Error bounds on the number of promoted electrons in HSF

HSF lies in the yz plane, with z pointing from S to F and H on the +y side. It has S–H = 1.36 Å, S–F = 1.65 Å and ∠HSF = 96°. Ĥ is the Coulomb Hamiltonian of 8 electrons (18 more are frozen) in 7 orbitals: 2a″² 9a′² 10a′² 3a″² of Hartree–Fock (RHF) in cc-pVDZ, and the span of their 3 most occupied MP2 natural virtuals. Its rounded integrals define a finite-basis problem, not the continuum one. Energies are in mEh, with totals counted from E(RHF) = −497.505 Eh. The Fock levels are 2a″ −675 (91% on F), 9a′ −652 (74% on F), 10a′ −518 (59% on S), 3a″ −394 (91% on S), 11a′ 353 (69% on S), 12a′ 456 and 4a″ 1132. Percentages are uncertified weights of orbitals on atoms and, below, of vectors in excitations i → a of the RHF determinant (only the largest are listed).

ψ is the lowest of 254 ¹A′ states (in Cs), and A is the number of promoted electrons, the total occupation of the orbitals that RHF leaves empty. Operators are projected on these states. Enclose ⟨A⟩ in ψ from the means E, a and standard deviations σ, Δ of Ĥ, A in trial states φ: Ritz vectors in the Hartree–Fock determinant's Krylov spaces. A sharp floor under the second level may be used. Bounds are rounded outwards. Widths are taken from the printed bounds; other table entries, intermediate steps and diagnostics use unrounded values.

As an exception, ratios quoted in the text come from the printed numbers. Bounds on sin θ are rounded up, and the worst-case cos θ down.

The one-electron matrix of A has the rounded eigenvalues 0 (×4), 1 (×3). Filling the unrounded ones from either end with 4 pairs gives A₋ = 0 ≤ A ≤ A₊ = 6. The determinant is an eigenstate of A, with Δ = 0, and its σ² = 310² is 17% 2a″² → 4a″², 14% 2a″ 9a′ → 12a′ 4a″ and 14% 2a″ 9a′ → 11a′ 4a″. The second ¹A′ level (79% 10a′ → 11a′), rounded down, is β = 475. A verified Cholesky factorization of Ĥ − β plus a rank-one term proves that only ψ lies below it (this step needs the whole matrix, and is not timed below).

Write ψ = φ cos θ + χ sin θ, with χ ⊥ φ. Any admixture of levels above β adds to the spread of φ's energy, so (Temple, Eckart) tan θ ≤ σ/(β − E), which for Krylov 2 is 107.2/(475 + 41.3): at worst, sin θ = 0.2033 and cos θ = 0.9791. If B ⪰ 0 has mean b in φ, Cauchy–Schwarz gives ⟨B⟩ ≥ ⟨ψ|B|φ⟩²/b ≥ (b cos θ − Δ sin θ)²/b for a positive bracket (Weinhold). Here a = 0.035 and Δ = 0.2621. For B = A the bracket is 0.035×0.9791 − 0.2621×0.2033 = −0.019, which adds nothing to A₋. For B = 6 − A the bracket is 5.965×0.9791 − 0.2621×0.2033 = 5.787, so ⟨A⟩ ≤ 6 − 5.787²/5.965 ≈ 0.39.

The same steps for each trial state, with the milliseconds taken to find it, give:
φ | dimension | ms | E | σ | a | Δ | sin θ ≤ | lower | upper
RHF | 1 | <0.1 | 0.0 | 310 | 0.000 | 0 | 0.546 | A₋ | 1.79
Krylov 2 | 2 | 0.2 | −41.3 | 107 | 0.035 | 0.262 | 0.204 | A₋ | 0.39
Krylov 4 | 4 | 0.3 | −46.8 | 24.4 | 0.051 | 0.318 | 0.0467 | 0.025 | 0.094
Krylov 6 | 6 | 0.4 | −47.1 | 8.48 | 0.052 | 0.322 | 0.0163 | 0.042 | 0.065
Krylov 8 | 8 | 0.6 | −47.1 | 3.63 | 0.0527 | 0.322 | 0.00695 | 0.0483 | 0.0576
Krylov 12 | 12 | 0.8 | −47.1 | 0.214 | 0.05275 | 0.322 | 0.000411 | 0.05249 | 0.05303
Krylov 16 | 16 | 1 | −47.1 | 0.0178 | 0.052756 | 0.322 | 3.41×10⁻⁵ | 0.052734 | 0.052779

Every other configuration has A ≥ 1, so the RHF determinant has a weight of at least 0.947221 in ψ. The width at Krylov 16 is 0.085% of 0.0528, the distance from RHF's 0 to the uncertified true 0.0528.

Diagonalization (uncertified) gives E₀ = −47.13 and ⟨A⟩ = 0.0527562, and locates the slack. For some of the trial states, the table compares the bound on sin θ that an exact E₀ would allow with the true value, and then shows what the error χ is made of and how much it changes ⟨A⟩:
φ | E − E₀ | Eckart's √((E − E₀)/(β − E₀)) | true sin θ | χ | unsigned cosine of χ and (A − a)φ | linear term, sin 2θ ⟨χ, Aφ⟩ | ⟨A⟩ − a
Krylov 2 | 5.8 | 0.11 | 0.065 | 76% doubles | 0.28 | 0.0097 | 0.018
Krylov 4 | 0.30 | 0.025 | 0.018 | 67% singles | 0.11 | 0.0012 | 0.0017
Krylov 6 | 0.052 | 0.010 | 0.0086 | 89% singles | 0.039 | 0.00022 | 0.00030
Krylov 8 | 0.0066 | 0.0036 | 0.0027 | 70% singles | 0.0021 | −3.7×10⁻⁶ | 6.3×10⁻⁶
Krylov 12 | 2.6×10⁻⁵ | 0.00023 | 0.00016 | 66% singles | 0.012 | 1.2×10⁻⁶ | 1.3×10⁻⁶

At Krylov 4, the bound on sin θ is 2.6 times the truth: it allows for an error only 522 above E₀, while the root-mean-square excitation is 1370. For Krylov 4, (A − a)φ is 93% doubles and χ mainly singles, and taking the two as parallel overstates the linear term 9.1-fold.

With Krylov 16's sin θ ≤ 3.41×10⁻⁵, other observables are bounded too:
observable | range | RHF | a | Δ | lower | upper
quadrupole moment Θ_xx, ½Σq(3x² − r²) over all charges q, about the centre of nuclear charge (in ea₀²) | [−8.9, 5.4] | −1.8527 | −1.90544 | 1.56 | −1.90556 | −1.90533
electric field gradient at S, Σq(3x² − r²)/r⁵ over all other charges q, about that nucleus (in a.u.) | [−7.6, 9] | −4.011 | −3.92047 | 2.27 | −3.92063 | −3.92031

Varying ∠HSF, with new orbitals, Krylov 16 gives:
∠HSF | β − E | σ | sin θ ≤ | range | a | Δ | lower | upper
90° | 516 | 0.0181 | 3.51×10⁻⁵ | [0, 6] | 0.054899 | 0.329 | 0.054876 | 0.054923
96° | 522 | 0.0178 | 3.41×10⁻⁵ | [0, 6] | 0.052756 | 0.322 | 0.052734 | 0.052779
120° | 485 | 0.0184 | 3.80×10⁻⁵ | [0, 6] | 0.050028 | 0.314 | 0.050004 | 0.050053
140° | 405 | 0.0440 | 0.000109 | [0, 6] | 0.05513 | 0.328 | 0.05506 | 0.05521
160° | 297 | 0.146 | 0.000492 | [0, 6] | 0.06902 | 0.363 | 0.06866 | 0.06938

So ⟨A⟩ is lower at 120° than at any other value shown.